Three bosons on a ring with a well

Three bosons (ħ = m = 1) move in the continuum on a ring of circumference 12, with −6 ≤ x ≤ 6, in the potential v(x) = −χ[−0.5, 0.5], where χ is 1 on its interval and 0 elsewhere. They have the Rydberg-dressed repulsion w(r) = 0.5/[1 + r⁶] along the chord r = (12/π)|sin(πΔx/12)|. E is the lowest level without flux. What does a flux Φ of half a quantum do?

Bounds, including those on one-particle levels, are rounded outwards (lower ones down, upper ones up). Tabulated gaps come from the printed numbers.

The lowest one-particle levels are:
Φ | orbital | free wavenumber | energy to first order in v | certified at least
0 | 1 | 0 | 0 − 0.083 | −0.309
0 | 2, 3 | ±(1/6)π | 0.137 − 0.083 ± 0.080 | 0.054, 0.132
0 | 4, 5 | ±(1/3)π | 0.548 − 0.083 ± 0.069 | 0.441, 0.531
½ | 1, 2 | ±(1/12)π | 0.034 − 0.083 ± 0.082 | −0.308, 0.033
Dropping w gives E ≥ −3 × 0.309 = −0.927.

A preliminary trial state gives E ≤ −0.33. Bazley's inequality w ≥ P[P(w + c)⁻¹P]⁻¹P − c holds for any projection P and shift c > 0. If P keeps the orbital products with energy under the cutoff −0.33 + 3c, all others stay at or above −0.33, and a finite matrix gives the bound. Projected singly, the pairs in the orbitals (1,1,1), even or odd under exchange, would trade means for harmonic means:
pair | number | ⟨w⟩ | 1/⟨1/(w + 0.05)⟩ − 0.05
(1,1) even | 3 | 0.303 | 0.117
First order is about −0.927 + 3 × 0.303 ≈ −0.018. The cutoff −0.18 keeps four states and gives −0.566. The best trial state's main configurations in the first eight orbitals have these uncertified weights.
orbitals | energy | in that matrix's lowest state | in the best trial state
(1,1,2) | −2 × 0.309 + 0.054 = −0.564 | 0.1486 | 0.6815
(1,1,1) | −3 × 0.309 = −0.927 | 0.8512 | 0.2464
(1,2,2) | −0.309 + 2 × 0.054 = −0.201 | 0.0002 | 0.0319
(1,3,3) | −0.309 + 2 × 0.132 = −0.045 | left out | 0.0147
(1,2,4) | −0.309 + 0.054 + 0.441 = 0.186 | left out | 0.0083
(1,1,4) | −2 × 0.309 + 0.441 = −0.177 | left out | 0.0073
(1,5,5) | −0.309 + 2 × 0.531 = 0.753 | left out | 0.0013
all others | – | under 0.0005 | 0.0086

Rayleigh–Ritz gives upper bounds, and gaps are relative to w's effect, 0.587.
c | cutoff | states | lower | upper | gap | time
0.05 | −0.18 | 4 | −0.57 | −0.30 | 46% | 30 ms
0.3 | 0.57 | 18 | −0.389 | −0.326 | 11% | 40 ms
0.7 | 1.77 | 57 | −0.352 | −0.336 | 2.7% | 40 ms
1.5 | 4.17 | 162 | −0.3415 | −0.3397 | 0.31% | 60 ms
3 | 8.67 | 436 | −0.34048 | −0.34001 | 0.080% | 0.11 s
7 | 20.67 | 1489 | −0.34021 | −0.34006 | 0.026% | 1.3 s
So −0.34021 ≤ E ≤ −0.34006. Even without w, the enclosures of the orbital energies would leave a gap of 0.00012. The trial state has ⟨Σw⟩ ≈ 0.267 and largest natural occupations 2.717, 0.236, 0.033, 0.007.

The same method encloses the other state.
state | bound without w | main orbitals and weight | lower | upper | minus E
lowest level at Φ = ½ | −0.924 | (1,1,2), 92% | −0.28116 | −0.28102 | [0.05890, 0.05919]
The flux raises the ground state by between 0.05890 and 0.05919.

Other repulsions give:
w | ground state at Φ = 0 | at Φ = ½ | shift
0.05/[1 + r⁶] | [−0.83524, −0.83511] | [−0.83401, −0.83388] | [0.00110, 0.00136]
0.125/[1 + r⁶] | [−0.71082, −0.71064] | [−0.70758, −0.70740] | [0.00306, 0.00342]
0.25/[1 + r⁶] | [−0.53739, −0.53709] | [−0.52246, −0.52213] | [0.01463, 0.01526]
0.75/[1 + r⁶] | [−0.23492, −0.23423] | [−0.16734, −0.16656] | [0.06689, 0.06836]